Weighted cluster bounds for the spinless t–V model on a chain with triangles and four sites per cell at n = 1/4

Spinless fermions move on an infinite one-dimensional lattice with sites A, B, C and D in each cell. Each cell's bonds, with the far end's cell offset in brackets, are of five types:
  α: A–B, A–C
  β: A–D
  γ: B–D, C–D
  δ: A–C(1), B–A(1)
  ζ: B–C(1)
Coordination numbers are 5 for A, 4 for B and C, and 3 for D.

  H = Σ_bonds [−t T_ij + V n_i n_j],

with T_ij = c†_i c_j + h.c. and n_i = c†_i c_i. Here t = 1 and V = 6. There are n = 1/4 fermions per site, or 1 per cell, and e is the ground-state energy per site. How well do clusters of 2 to 14 sites bound e from below?

Bounds are rounded outwards (lower ones down, upper ones up), and levels are rounded down unless marked “about”; a tiny safety margin can shift even round values. Unless stated otherwise, gaps and percentages come from the printed numbers.

Single bonds. Sharing each site's terms equally among its bonds writes H − μ Σ n_i, with μ = −4, as a sum of two-site operators h.
  α, 2 per cell (1 = A, 2 = B): h = −T_12 + 6 n_1 n_2 + 0.8 n_1 + n_2. With N = 0 to 2 fermions the lowest levels are 0, 0.9 − 0.1√101 ≥ −0.1050 and 7.8.
  β, 1 per cell (1 = A, 2 = D): h = −T_12 + 6 n_1 n_2 + 0.8 n_1 + (4/3) n_2. The levels are 0, 16/15 − (1/15)√241 ≥ 0.0317 and 122/15.
  γ, 2 per cell (1 = B, 2 = D): h = −T_12 + 6 n_1 n_2 + n_1 + (4/3) n_2. The levels are 0, 7/6 − (1/6)√37 ≥ 0.1528 and 25/3.
  δ, 2 per cell (1 = A, 2 = C): the same h as α.
  ζ, 1 per cell (1 = B, 2 = C): h = −T_12 + 6 n_1 n_2 + (n_1 + n_2). The levels are 0, 0 and 8.
A cell has ⟨Σ n_i⟩ = 1, so e ≥ [2 × (−0.105) + 0 + 2 × (0) + 2 × (−0.105) + 0 − 4]/4 = −1.1050.

Upper bounds come from trial states. Uncorrelated sites, filled at random, have energy 0.75. A Hartree–Fock state with about equal densities on equivalent sites gives e ≤ −0.53571. A matrix-product state of bond dimension 16 gives e ≤ −0.58910. A gap is the distance from a lower bound to −0.58910, relative to the energy 0.75 + 0.58910 = 1.33910 gained over the uncorrelated sites.

Anderson's clusters. Averaging a ground state over the lattice's symmetries keeps its energy and gives equivalent terms equal means. The equivalent sites are B ~ C. So if a cluster operator h has the same total coefficient, for each type of term, as one cell of H − μ Σ n_i, then 4e − μ = ⟨h⟩, which is at least the lowest level λ of h over all sectors of particle number. Each bound has its own best μ, and a cluster's means refer to a mixture of the lowest states of h with the right density. Several clusters (I, II, …) may share h, and then their λ add. In equal sharing, each of them counts once for every symmetric copy that it has per cell. The table gives the lower bound on e when each total is shared equally, and when the shares are optimized. Sites are named by position, so B1 is site B of cell 1.
row | sites | shape | bonds | largest sector | equal weights | optimized | gap | seconds
(a) | A0 B0 D0; A0 B0 C1 | triangle; triangle | 1α 1β 1γ; 1α 1δ 1ζ | 3 | −1.06419 | −1.02492 | 33% | <0.1
(b) | A0 B0 D0 C1 | two triangles | 1α 1β 1γ 1δ 1ζ | 6 | −1.04057 | −1.02492 | 33% | <0.1
(c) | A0 B0 C0 D0 C1 | three triangles | 2α 1β 2γ 1δ 1ζ | 10 | −0.79370 | −0.73999 | 11% | 0.1
(d) | A0 B0 D0 A1 C1 | three triangles | 2α 1β 1γ 2δ 1ζ | 10 | −0.81463 | −0.80142 | 16% | <0.1
(e) | A0 B0 D0 A1 C1 D1 | four triangles | 2α 2β 2γ 2δ 1ζ | 20 | −0.71324 | −0.71324 | 9.3% | <0.1
(f) | B0 A1 B1 C1 D1 C2 | four triangles | 2α 1β 2γ 2δ 2ζ | 20 | −0.66255 | −0.64944 | 4.5% | <0.1
(g) | A0 B0 C0 D0 A1 C1 D1 | five triangles | 3α 2β 3γ 2δ 1ζ | 35 | −0.70702 | −0.64418 | 4.1% | 0.1
(h) | A0 B0 A1 B1 C1 D1 C2 | five triangles | 3α 1β 2γ 3δ 2ζ | 35 | −0.70323 | −0.63569 | 3.5% | 0.1
(i) | A0 B0 D0 A1 B1 C1 D1 C2 | six triangles | 3α 2β 3γ 3δ 2ζ | 70 | −0.73218 | −0.62548 | 2.7% | 0.3
(j) | A0 B0 A1 B1 C1 D1 A2 C2 | six triangles | 4α 1β 2γ 4δ 2ζ | 70 | −0.71249 | −0.63402 | 3.4% | 0.2
(k) | A0 B0 C0 D0 A1 B1 C1 D1 C2 | seven triangles | 4α 2β 4γ 3δ 2ζ | 126 | −0.67664 | −0.61625 | 2.0% | 0.4
(l) | A0 B0 D0 A1 B1 C1 D1 A2 C2 | seven triangles | 4α 2β 3γ 4δ 2ζ | 126 | −0.70016 | −0.61889 | 2.2% | 0.4
(m) | A0 B0 D0 A1 B1 C1 D1 A2 C2 D2 | eight triangles | 4α 3β 4γ 4δ 2ζ | 252 | −0.66880 | −0.60669 | 1.3% | 0.4
(n) | B0 A1 B1 C1 D1 A2 B2 C2 D2 C3 | eight triangles | 4α 2β 4γ 4δ 3ζ | 252 | −0.64075 | −0.60620 | 1.3% | 0.4
(o) | A0 B0 D0 A1 B1 C1 D1 A2 B2 C2 D2 C3 | ten triangles | 5α 3β 5γ 5δ 3ζ | 924 | −0.67178 | −0.59876 | 0.72% | 3
(p) | A0 B0 A1 B1 C1 D1 A2 B2 C2 D2 A3 C3 | ten triangles | 6α 2β 4γ 6δ 3ζ | 924 | −0.66246 | −0.60026 | 0.83% | 1
(q) | A0 B0 D0 A1 B1 C1 D1 A2 B2 C2 D2 A3 C3 D3 | twelve triangles | 6α 4β 6γ 6δ 3ζ | 3432 | −0.64475 | −0.59403 | 0.37% | 5
(r) | B0 A1 B1 C1 D1 A2 B2 C2 D2 A3 B3 C3 D3 C4 | twelve triangles | 6α 3β 6γ 6δ 4ζ | 3432 | −0.62831 | −0.59549 | 0.48% | 5
With equal weights (g), (h), (i), (j), (k), (l), (m), (o), (p) and (q) each lose to some smaller cluster. Optimized, (i) with 8 sites beats every equal-weight row.

Number the sites as listed, from 1. Row (a) has bonds α 12, β 13, γ 23 in I and α 12, δ 13, ζ 23 in II. Its optimized weights, at μ = −4.1, round to
  h on I = −0.93 T_12 − T_13 − 2 T_23 + 6 n_1 n_2 + 6 n_1 n_3 + 12 n_2 n_3 + 1.46 n_1 + 2.62 n_2 + 4.1 n_3.
  h on II = −1.07 T_12 − 2 T_13 − T_23 + 6 n_1 n_2 + 12 n_1 n_3 + 6 n_2 n_3 + 2.64 n_1 + 2.25 n_2 + 3.33 n_3.
With 0, 1, 2, … fermions the lowest levels are about 0.000, −0.003, 8.68, 32.18 on I; 0.000, 0.003, 9.20, 32.22 on II. The proved minima give e ≥ [−0.00291 − 0.00001 − 4.1]/4 = −1.02573. A separate certificate, not shown, has less rounded coefficients, and its own minima over all particle numbers give −1.02492.

Row (c) has bonds α 12 13, β 14, γ 24 34, δ 15, ζ 25. Its optimized weights, at μ = 2.83, round to
  h = 0.48 T_12 − 2.48 T_13 − T_14 − 1.45 T_24 − 0.55 T_34 − 2 T_15 − T_25 + 11.39 n_1 n_2 + 0.61 n_1 n_3 + 6 n_1 n_4 + 6.07 n_2 n_4 + 5.93 n_3 n_4 + 12 n_1 n_5 + 6 n_2 n_5 − 2.83 n_1 − 3.82 n_2 − 0.45 n_3 − 1.39 n_5 − 2.83 n_4.
The levels are about 0.00, −5.790, −5.797, −1.87, 8.73, 36.68. The proved minimum gives e ≥ [−5.79681 + 2.83]/4 ≥ −0.74171. A separate certificate with less rounded coefficients gives −0.73999.

Row (f) has bonds α 23 24, β 25, γ 35 45, δ 12 26, ζ 14 36. Its optimized weights, at μ = 2.44, round to
  h = −2(T_23 + T_24)/2 − T_25 − 2(T_35 + T_45)/2 − 2(T_12 + T_26)/2 − (T_14 + T_36)/2 + 12(n_2 n_3 + n_2 n_4)/2 + 6 n_2 n_5 + 12(n_3 n_5 + n_4 n_5)/2 + 12(n_1 n_2 + n_2 n_6)/2 + 6(n_1 n_4 + n_3 n_6)/2 − 2.44 n_2 − 1.67(n_1 + n_6)/2 − 3.21(n_3 + n_4)/2 − 2.44 n_5.
The levels are about 0.00, −5.038, −5.037, −5.036, 0.09, 10.39, 38.24. The proved minimum gives e ≥ [−5.03801 + 2.44]/4 ≥ −0.64951. A separate certificate with less rounded coefficients gives −0.64944.

Row (j) has bonds α 12 34 35 78, β 36, γ 46 56, δ 15 23 38 47, ζ 25 48. In its certificate, at μ = 1.65, h is the sum over rows of the coefficient times the average of the operators.
operators | equal share | mean at equal shares (uncertified) | optimized coefficient, rounded
T_ij on α bonds, total −2:
  T_12, T_78 | 1/2 | 0.51 | 0
  T_34, T_35 | 1/2 | 0.29 | −2
T_ij on δ bonds, total −2:
  T_15, T_47 | 1/2 | 0.47 | 0
  T_23, T_38 | 1/2 | 0.20 | −2
n_i n_j on α bonds, total 12:
  n_1 n_2, n_7 n_8 | 1/2 | 0.0005 | 1.94
  n_3 n_4, n_3 n_5 | 1/2 | 0.01 | 10.06
n_i n_j on δ bonds, total 12:
  n_1 n_5, n_4 n_7 | 1/2 | 0.005 | 3.67
  n_2 n_3, n_3 n_8 | 1/2 | 0.01 | 8.33
n_i on A, total −1.65:
  n_1, n_7 | 2/3 | 0.29 | −0.43
  n_3 | 1/3 | 0.15 | −1.22
n_i on B and C, total −3.3:
  n_2, n_8 | 1/2 | 0.24 | −1.36
  n_4, n_5 | 1/2 | 0.27 | −1.94
The terms that leave no choice add −T_36 − 2(T_46 + T_56)/2 − (T_25 + T_48)/2 + 6 n_3 n_6 + 12(n_4 n_6 + n_5 n_6)/2 + 6(n_2 n_5 + n_4 n_8)/2 − 1.65 n_6.
The levels are about 0.00, −4.187, −4.186, −4.12, −3.18, −2.34, 6.21, 17.80, 41.40. The proved minimum gives e ≥ [−4.18734 + 1.65]/4 ≥ −0.63434. A separate certificate with less rounded coefficients gives −0.63402. Equal weights let ⟨T_15⟩ exceed ⟨T_23⟩ by 0.27, and the optimum brings both to about 0.22.

Reweighting (j) gains 0.07847, or 64% of its gap at equal weights. By the unrounded bounds of separate runs, reweighting only T_ij gives 89% of that gain, only n_i gives 26% and only n_i n_j gives 9%. Reweighting all but T_ij gives 62%, all but n_i gives 91% and all but n_i n_j gives 90%.

The gap 0.04492 of (j) splits among the terms of H by the difference of their uncertified means:
term | coefficient per site | mean in the bound | in the best trial state | part of the gap
T_ij on α bonds | −0.5 | 0.35491 | 0.34999 | 0.0025
T_ij on β bonds | −0.25 | 0.51858 | 0.57820 | −0.0149
T_ij on γ bonds | −0.5 | 0.41296 | 0.44661 | −0.0168
T_ij on δ bonds | −0.5 | 0.22371 | 0.14734 | 0.0382
T_ij on ζ bonds | −0.25 | 0.37610 | 0.21207 | 0.0410
n_i n_j on α bonds | 3 | 0.00715 | 0.00303 | −0.0124
n_i n_j on β bonds | 1.5 | 0.00000 | 0.00221 | 0.0033
n_i n_j on γ bonds | 3 | 0.00381 | 0.00639 | 0.0077
n_i n_j on δ bonds | 3 | 0.01603 | 0.01333 | −0.0081
n_i n_j on ζ bonds | 1.5 | 0.00300 | 0.00590 | 0.0044

Result: −0.59403 ≤ e ≤ −0.58910, a gap of 0.37%. The lower bound comes from row (q), by a separate certificate that is not shown. The best mean-field energy found, −0.53571, is too high by 0.05339 to 0.05832.